A parabolic quantum dot with Rashba coupling in a magnetic field

An electron in the continuum plane has H = ½π² + ½r² + ½(σ_xπ_y − σ_yπ_x) + ½σ_z, with π = p + 0.75(−y, x) for a field B = 1.5, Pauli matrices σ and ħ = m = e = 1. Enclose E, the second level with J = L_z + σ_z/2 = −1/2.

Bounds, including intermediate ones, are rounded outwards (lower ones down, upper ones up). Relative gaps and percentages come from the printed numbers.

The Fock–Darwin frequencies are Ω = √(1 + 0.5625) = 1.25 and Ω ± B/2 = 2 and 0.5. With n₊ and n₋ circular quanta, L_z = n₊ − n₋ and the energy is 1.25 + 2n₊ + ½n₋ + ½σ_z. The coupling raises n₊ while turning ↑ to ↓, with the squared element (0.5·2)²(n₊ + 1)/1.25 = 0.8(n₊ + 1), and raises n₋ while turning ↓ to ↑, with 0.05(n₋ + 1). The sector is a chain with energies aᵢ and bonds bᵢ from i to i + 1:
i | n₊, n₋, spin | aᵢ | bᵢ²
0 | 0, 0, ↓ | 0.75 | 0.05
1 | 0, 1, ↑ | 2.25 | 0.8
2 | 1, 1, ↓ | 3.25 | 0.1
3 | 1, 2, ↑ | 4.75 | 1.6
4 | 2, 2, ↓ | 5.75 | 0.15
5 | 2, 3, ↑ | 7.25 | 2.4
6 | 3, 3, ↓ | 8.25 | 0.2
7 | 3, 4, ↑ | 9.75 | 3.2

Cutting the chain gives upper bounds. For lower bounds, Cauchy–Schwarz trades each bond b of the tail for shifts −w and −b²/w of its two sites. If the tail then stays above ε, there are at most as many levels below ε as negative pivots dᵢ = aᵢ − ε − bᵢ²/dᵢ₊₁.

Keep 3 sites, with w alternating between 0.039 and 0.41 from b₂ on. Site 3 becomes 4.75 − 0.41 − 0.1/0.039 ≥ 1.775, and site 4 becomes 5.75 − 0.039 − 1.6/0.41 ≥ 1.808. Every two sites these rise by 1.2 and 0.55. At ε = 1.751:
  d₂ = 1.499 − 0.039 ≈ 1.46
  d₁ = 0.499 − 0.8/1.46 ≈ −0.048945
  d₀ = −1.001 + 0.05/0.048945 ≈ 0.021
With one negative pivot, E ≥ 1.751. The plain cut at ε = 1.762 has
  d₂ = 1.488
  d₁ = 0.488 − 0.8/1.488 ≈ −0.049634
  d₀ = −1.012 + 0.05/0.049634 ≈ −0.0046
With two negative pivots, E ≤ 1.762.

Keep 6 sites, with w alternating between 0.38 and 0.027 from b₅ on. Site 6 becomes 8.25 − 0.027 − 2.4/0.38 ≥ 1.90721052, and site 7 becomes 9.75 − 0.38 − 0.2/0.027 ≥ 1.96259259. Every two sites these rise by 0.39 and 0.65. At ε = 1.75182746:
  d₅ = 5.49817254 − 0.38 ≈ 5.1181725
  d₄ = 3.99817254 − 0.15/5.1181725 ≈ 3.968865204
  d₃ = 2.99817254 − 1.6/3.968865204 ≈ 2.595034636
  d₂ = 1.49817254 − 0.1/2.595034636 ≈ 1.4596374089
  d₁ = 0.49817254 − 0.8/1.4596374089 ≈ −0.0499087815
  d₀ = −1.00182746 + 0.05/0.0499087815 ≈ 0.00000024
With one negative pivot, E ≥ 1.75182746. The plain cut at ε = 1.75182827 has
  d₅ = 5.49817173
  d₄ = 3.99817173 − 0.15/5.4981717 ≈ 3.970889934
  d₃ = 2.99817173 − 1.6/3.970889934 ≈ 2.595239383
  d₂ = 1.49817173 − 0.1/2.595239383 ≈ 1.45963963903
  d₁ = 0.49817173 − 0.8/1.45963963903 ≈ −0.04990875412
  d₀ = −1.00182827 + 0.05/0.04990875412 ≈ −0.000000016
With two negative pivots, E ≤ 1.75182827.

In exact arithmetic, with gaps relative to the oscillator energy 1.25:
sites | first w | lower | upper | relative gap | seconds
2 | 0.55 | 1.74 | 2.29 | 0.44 | 0.04
3 | 0.039 | 1.751 | 1.762 | 0.0088 | 0.05
4 | 0.41 | 1.7518 | 1.7532 | 0.0011 | 0.05
5 | 0.03 | 1.751827 | 1.751839 | 9.6e-6 | 0.04
6 | 0.38 | 1.75182746 | 1.75182827 | 6.5e-7 | 0.05
8 | 0.36 | 1.75182748922 | 1.75182748939 | 1.4e-10 | 0.04

The eigenstate's weights on sites 0 to 5 are about 0.0348, 0.6985, 0.2623, 0.0039, 4.0e-4 and 2.3e-6 (uncertified). They give ⟨σ_z⟩ ≈ 0.405. Second-order perturbation theory from site 1 gives 2.25 + 0.05/1.5 − 0.8/1 ≈ 1.483, which is below the best lower bound by 22% of 1.25.

The lowest level at six values of J:
J | without the coupling | lower | upper
3/2 | 3.75 | 2.88420 | 2.88421
1/2 | 1.75 | 1.22040 | 1.22041
−1/2 | 0.75 | 0.70910 | 0.70911
−3/2 | 1.25 | 1.17088 | 1.17089
−5/2 | 1.75 | 1.63487 | 1.63488
−7/2 | 2.25 | 2.10071 | 2.10072
Of these, J = −1/2 is the lowest. Any other J has n₊ ≥ 2 or n₋ ≥ 4, so its quanta carry at least 2. Completing squares with a share 0.3 of that energy absorbs the coupling, and leaves at least 1.25 + 0.7·2 + min(0.5 − 0.4/0.3, −0.5 − 0.1/0.3) ≥ 1.816, so J = −1/2 is the ground state.